Random isotopes in a harmonic fishbone chain: the zero-point energy

Atoms of mass 1 (A) and 4 (B) on the infinite fishbone chain (a backbone of A sites, each with two B sites hanging from it) have one displacement x each. An A site (1/3 of all) has 2 backbone bonds and 2 side bonds, and a B site has 1 side bond. A bond costs ½K(x_i − x_j)², with K = 1 (backbone) and 3 (side), and each site has a tether ½x². Independently, with probability 1/2, each atom has its mass multiplied by 1/4.
Bound the quantum ground-state energy per atom, e, with ħ = 1.

Bounds and ranges, including those in percent, are rounded outwards (lower ends down, upper ends up). Gaps and other percentages come from the printed bounds.

Let ξ = 1 or 4 be the factor on an atom's inverse mass, so that ξ_k = ⟨ξᵏ⟩ = 5/2, 17/2, 65/2, 257/2. With D the force-constant matrix in mass-weighted coordinates, e = ½ tr √D per atom. This is 0.79270 to 0.79271 if every ξ = 1, and 1.58541 to 1.58542 if every ξ = 4. It is jointly concave in the ξ's and, as a trace norm, jointly convex in their square roots. By Jensen's inequality, the uniform crystal with ξ = 5/2 gives e ≤ 1.2534, and that with ξ = 9/4 = ⟨√ξ⟩² gives e ≥ 1.1890. The latter is also the energy of two pure domains, up to rounding.

At most μ₀ = 1 mode per atom can have ω > 0. The moments μ_k = tr Dᵏ per atom are sums over closed walks on the atoms. Staying has the weight 9/m on A and 4/m on B, and stepping along a bond −K/m. Using one atom j times brings a factor ξ_j:
μ₁ = (11/3)ξ₁ = 55/6
μ₂ = (83/3)ξ₂ + (11/3)ξ₁² = 3097/12
μ₃ = (731/3)ξ₃ + 63ξ₁ξ₂ = 111095/12
μ₄ = (6563/3)ξ₄ + 708ξ₁ξ₃ + (2033/12)ξ₂² + (241/12)ξ₁²ξ₂ = 33786955/96

Now 2e sums ω over the modes, and μ_k sums ω²ᵏ. By Hölder's inequality, e ≤ ½√(μ₀μ₁) ≤ 1.5139 and e ≥ ½√(μ₁³/μ₂) ≥ 0.8637. Polynomials that are nonnegative for ω ≥ 0 and have no odd power beyond ω, summed over the modes, do better:
(ω − 1.5)²(ω − 6)²(ω² + 15ω + 65.25) = ω⁶ − 85.5ω⁴ + 2900.8125ω² − 7593.75ω + 5285.25 ≥ 0, so 15187.5e ≤ 5285.25μ₀ + 2900.8125μ₁ − 85.5μ₂ + μ₃, or e ≤ 1.2555.
ω(ω − 3)²(ω − 6)²(11ω³ + 198ω² + 1251ω + 2916) = 11ω⁸ − 1026ω⁶ + 33291ω⁴ − 539460ω² + 944784ω ≥ 0, so 1889568e ≥ 539460μ₁ − 33291μ₂ + 1026μ₃ − 11μ₄, or e ≥ 1.0480.

Such polynomials with n double roots need the moments up to μ_2n, and the best roots are Gauss nodes. The moments are exact, from an expansion in the fluctuations of ξ with the listed number of terms.
n | μ_2n/μ_(2n−1) | terms | e ≥ | e ≤ | gap/upper bound | seconds from n − 1 to n
2 | 38.0 | 242 | 1.057 | 1.252 | 16% | 0.002
3 | 39.3 | 894 | 1.102 | 1.218 | 9.5% | 0.003
4 | 40.0 | 2958 | 1.151 | 1.202 | 4.2% | 0.005
5 | 40.5 | 9000 | 1.162 | 1.199 | 3.1% | 0.02
6 | 41.0 | 26496 | 1.1730 | 1.1937 | 1.7% | 0.05
8 | 41.7 | 208890 | 1.1861 | 1.1926 | 0.55% | 0.4
10 | 42.2 | 1547036 | 1.18930 | 1.19215 | 0.24% | 4
In all, 1.18930 ≤ e ≤ 1.19215.

The random mixture lies 0.01% to 0.27% above two pure domains, so zero-point motion strictly favours demixing. At other probabilities, with n = 9 or the domains for the lower bound:
probability | μ₁ | μ₂ | e ≥ | e ≤ | excess over domains
0.1 | 143/30 | 22609/300 | 0.87197 (domains) | 0.87338 | at most 0.17%
0.25 | 77/12 | 6847/48 | 0.99087 (domains) | 0.99350 | at most 0.27%
0.75 | 143/12 | 18127/48 | 1.38723 (domains) | 1.38972 | at most 0.18%
0.9 | 407/30 | 451.36 | 1.50613 (domains) | 1.50732 | at most 0.079%